Delsarte–Yudin bounds for 58 particles on the sphere S⁷ with the Gaussian core exp(−4r²)

N = 58 classical particles lie on the unit sphere in ℝ⁸, and r is the chord between two. The energy E sums exp(−4r²) over all 1653 pairs, and E₀ is its minimum.

Bounds are rounded outwards (lower ones down, upper ones up). Gaps come from the printed bounds, and shares of the gap are rounded so that they add up.

With t = x·y = 1 − r²/2, a pair has f(t) = exp(8t − 8). The zonal polynomials of S⁷ are P₁ = t, P₂ = (8t² − 1)/7, P₃ = (10t³ − 3t)/7, P₄ = (40t⁴ − 20t² + 1)/21, P₅ = (56t⁵ − 40t³ + 5t)/21, … By the addition theorem, each structure factor S_k = 1 + (1/29) Σ_pairs P_k(t) is a sum of squares. For h = Σ c_k P_k,
E = 1682 c₀ − 29 h(1) + Σ_pairs (f − h) + 29 Σ_(k≥1) c_k S_k,
so E₀ ≥ 1682 c₀ − 29 h(1) if h ≤ f and c₁, c₂, … ≥ 0.

Where should h touch f? The uniform moments are ⟨t^j⟩ = 0, 1/8, 0, 3/80, 0, … If S₁ to S_m vanished, a particle's 57 partners would have Σ t^j = 58⟨t^j⟩ − 1 = −1, 25/4, −1, 47/40, −1, … up to j = m. Rule m, the Gauss or Radau quadrature for these sums, puts w partners at each root t of a polynomial. As f's derivatives are nonnegative, its Hermite interpolant there is an h ≤ f. Each has c_k ≥ 0, and proves E₀ ≥ 29 Σ w f. The last column is the rule's own 1 + Σ w P_(m+1)(t), which no real configuration can make negative. All entries are calculated from the unrounded t and w.
m | polynomial | t (w) | f(t) | lower bound | S_(m+1)
1 | 57t + 1 | −0.018 (57) | 0.0002915 | 0.48 | −7.1
2 | (t + 1)(32t − 3) | −1 (5.8), 3/32 (51.2) | 1.125×10⁻⁷, 0.0007102 | 1.05 | −6.8
3 | 28t² + 4t − 3 | −0.406 (23.92), 0.264 (33.08) | 1.299×10⁻⁵, 0.002764 | 2.660 | −0.69
4 | (t + 1)(30t² + 2t − 3) | −1 (0.58), −0.351 (25.91), 0.285 (30.51) | 1.125×10⁻⁷, 2.019×10⁻⁵, 0.003270 | 2.908 | 0.90
At m = 5, 10t³ + 20t² + t − 2 has a root outside (−1, 1). Rule 4 has S₆ = 2.9, S₇ = 0.074, S₈ = 0.90, S₉ = 0.59, S₁₀ = 1.8, and nothing negative up to k = 18, so by duality those degrees add nothing.

For an explicit h of degree 4, round the nodes to −1, −0.4, −0.4, 0.3, 0.3 (doubled where h is tangent). Calculated unrounded and shown to 6 decimals (or to one digit where that would give 0), f's divided differences are
order 0: 1×10⁻⁷, 0.000014, 0.000014, 0.003698, 0.003698
order 1: 0.000023, 0.000109, 0.005263, 0.029583
order 2: 0.000145, 0.007362, 0.034743
order 3: 0.005552, 0.039114
order 4: 0.025817
h = 1×10⁻⁷ + 0.000023(t + 1) + 0.000145(t + 1)(t + 0.4) + 0.005552(t + 1)(t + 0.4)² + 0.025817(t + 1)(t + 0.4)²(t − 0.3)
= −0.00027 + 0.002251t + 0.020982t² + 0.044278t³ + 0.025817t⁴
= 0.003321 + 0.015534 P₁ + 0.029654 P₂ + 0.030994 P₃ + 0.013554 P₄.
Here f − h = (t + 1)(t + 0.4)²(t − 0.3)² f⁽⁵⁾(ξ)/120 ≥ 0, h(1) = 0.093057 and E₀ ≥ 2.88.

The best of 1000 numerical descents has, numerically, 7 kinds of site, with t from −1 to 0.405. Its verified energy gives 2.908 ≤ E₀ ≤ 3.147. Relative to the upper bound, the gap is 85% at degree 1, 67% at 2, 15% at 3 and 7.6% at 4.

Of the remaining gap of 0.239, Σ (f − h) supplies 78.8% (all shares are uncertified, and from unrounded values). Here the trial's pairs are assigned to the relaxed optimum's nearest shell in t:
r | partners, relaxed | partners, trial | share of gap
1.196 | 30.5 | 29.93 | 44.9%
1.644 | 25.9 | 26.69 | 32.4%
2.000 | 0.58 | 0.38 | 1.5%
The S_k supply 21.2%. Forbidding P_k at degree 4 adds the last column to the relative gap. A 0 means zero within the solvers' tolerance.
k | c_k | relaxed S_k | trial S_k | share of gap | loss
1 | 0.0152 | 0 | 0 | 0% | 92%
2 | 0.0284 | 0 | 0.0050 | 1.7% | 77%
3 | 0.0303 | 0 | 0.0014 | 0.5% | 59%
4 | 0.0139 | 0 | 0.11 | 19.0% | 7.9%

No slack term can exceed the gap, so a ground state has every r ≥ 0.54 (by interval bounds on the last f − h; the trial's least is 1.091).